Magnetization steps of spins 1 on a polyhedron of 16 triangles and 3 quadrilaterals

All 13 sites have spin s = 1. H = Σ J Sᵢ·Sⱼ over 30 bonds:
J = 1 on the path 1–2–…–13, 1–4, 1–5, 1–7, 2–4, 2–7, 3–11, 3–13, 4–9, 4–11, 5–9, 6–8, 6–9, 7–12, 7–13, 8–10, 9–11, 10–12, 11–13
Bound the lowest energy E(S) of each total spin. With M the total Sᶻ, which M are provably the ground state's in H − hM?

Bounds on E(S) are rounded outwards (lower ones down, upper ones up), and the largest ε is rounded up. Gaps, steps and percentages come from the printed numbers.

The polarized state has E(13) = 30×1 = 30. A magnon Σ uᵢS⁻ᵢ lowers this by ε if εuᵢ = Σⱼ J sⱼ(uᵢ − uⱼ). Here Σⱼ J sⱼ is 4 on {1,2,3,5,6,8,10,12,13} and 6 on {4,7,9,11}, which leads to ε(ε − 5)(ε − 6)(ε² − 11ε + 26)(ε⁴ − 19ε³ + 126ε² − 340ε + 309)² = 0. The largest ε is the top root of ε⁴ − 19ε³ + 126ε² − 340ε + 309, just under 7.6389 (2-fold). With each spin split into 2s spins 1/2, magnons are bosons whose hard cores and SᶻSᶻ repulsion (J > 0) only raise the energy, so E(13 − k) ≥ 30 − 7.6389k, and ε is the saturation field.

For S = 8, split H − 4.8M into solvable pieces, whose minima add up to a lower bound. S(A) sums the spins on the sites A, and a ⊗ b → c gives the sizes of two spins and of their sum. M′ is a piece's own M:
  0.3 S₁·S₂ − 0.6M′ is least at 1 ⊗ 1 → 1: 0.3×(−1) − 0.6×1 = −0.9; likewise S₆·S₈ and S₁₂·S₁₃
  0.1 S₁·S₅ − 0.2M′ is least at 1 ⊗ 1 → 1: 0.1×(−1) − 0.2×1 = −0.3; likewise S₂·S₃, S₃·S₁₃, S₅·S₆, S₈·S₁₀ and S₁₀·S₁₂
  0.1 S₄·S(1,2,3,5) − 0.4M′ is least at 1 ⊗ 4 → 3: 0.1×(−5) − 0.4×3 = −1.7; likewise S₉·S(5,6,8,10) and S₁₁·S(3,10,12,13)
  0.05 S₇·S(1,2,6,8) − 0.2M′ is least at 1 ⊗ 4 → 3: 0.05×(−5) − 0.2×3 = −0.85; likewise S₇·S(1,2,12,13) and S₇·S(6,8,12,13)
  0.2 S₇·S(1,2,6,8,12,13) is least at 1 ⊗ 6 → 5: 0.2×(−7) = −1.4
  0.35 S(1,2,7)² − 1.4M′ is least at spin 1: 0.35×2 − 1.4×1 = −0.7; likewise S(6,7,8)² and S(7,12,13)²
  0.45 S(1,4,5)² − 1.8M′ is least at spin 1: 0.45×2 − 1.8×1 = −0.9; likewise S(2,3,4)², S(3,11,13)², S(5,6,9)², S(8,9,10)² and S(10,11,12)²
  0.5 S(4,9,11)² − 0.8M′ is least at spin 0: 0.5×0 − 0.8×0 = 0
Bonds in several pieces get their full J: 0.7 + 0.3 = 1 on 1–2; 0.9 + 0.1 = 1 on 1–4, 1–5, 3–4; 0.7 + 0.2 + 2×0.05 = 1 on 1–7 (and bonds equivalent by symmetry). The pieces' fields total 1.8 + 1.4 + 0.6 + 0.4 + 3×0.2 = 4.8 on 1, 2, 6, 8, 12, 13; 2×1.8 + 2×0.4 + 2×0.2 = 4.8 on 3, 5, 10; 2×1.8 + 0.8 + 0.4 = 4.8 on 4, 9, 11; 3×1.4 + 3×0.2 = 4.8 on 7. Subtract the squares' s(s+1) terms, 25.5. The sum is −3×0.9 − 6×0.3 − 3×1.7 − 3×0.85 − 1.4 − 3×0.7 − 6×0.9 − 25.5 = −46.55, so at M = S, E(S) ≥ −46.55 + 4.8S.

A moment bound minimizes ⟨H⟩ requiring only ⟨O†O⟩ ≥ 0 for spin polynomials O of a given degree, and that S² acts as S(S+1) in the moments used. From degree 2 it also uses two facts about a sector's lowest state: ⟨[H, Sᵢ·Sⱼ×Sₖ]⟩ = 0, and ⟨[O, [H, O]]⟩ ≥ 0 for O = Σ c Sᵢ·Sⱼ. At S = 8 the sizes are 17 (<0.1 s) and 566 (1 s) moments. Certified bounds on E(S), with the pieces retuned for each S:
S | multiplets | magnons ≥ | pieces ≥ | degree 1 ≥ | degree 2 ≥ | trial ≤
12 | 12 | 22.361 | 21.360 | 7.907 | 22.013 | 22.362
11 | 78 | 14.722 | 12.853 | 1.372 | 14.677 | 14.969
10 | 351 | 7.083 | 4.954 | −4.437 | 7.990 | 8.544
9 | 1209 | −0.556 | −2.204 | −9.455 | 1.963 | 2.503
8 | 3354 | −8.195 | −8.105 | −13.776 | −3.316 | −2.768
7 | 7722 | −15.834 | −12.334 | −17.509 | −7.659 | −6.951
6 | 15,015 | −23.473 | −16.334 | −20.705 | −11.225 | −10.366
5 | 24,882 | −31.112 | −20.334 | −23.380 | −14.204 | −13.247
4 | 35,178 | −38.751 | −23.000 | −25.530 | −16.646 | −15.610
3 | 42,042 | −46.389 | −25.000 | −27.140 | −18.544 | −17.496
2 | 41,262 | −54.028 | −27.000 | −28.208 | −19.861 | −18.817
1 | 30,537 | −61.667 | −29.000 | −28.738 | −20.613 | −19.535
0 | 11,298 | −69.306 | −30.000 | −28.592 | −20.826 | −19.769

Relative to the spectrum's width, about 30 + 19.769 = 49.769, the worst gaps to the trial energies are 99.5% for magnons (at S = 0), 21% for pieces (at S = 0), 29% for degree 1 (at S = 12) and 2.2% for degree 2 (at S = 1).

M = S is lowest wherever its trial energy − hS is below the lower bound − hS′ of every other spin S′. That proves these steps below saturation:
  M = 11 between h = 14.969 − 7.99 = 6.979 and 22.361 − 14.969 = 7.392
This, at 11/13 of the full M, spans 5.4% of the saturation field. The table leaves M = 0, 1, 2, 3, 4, 5, 6, 7, 8, 9, 10 and 12 undecided.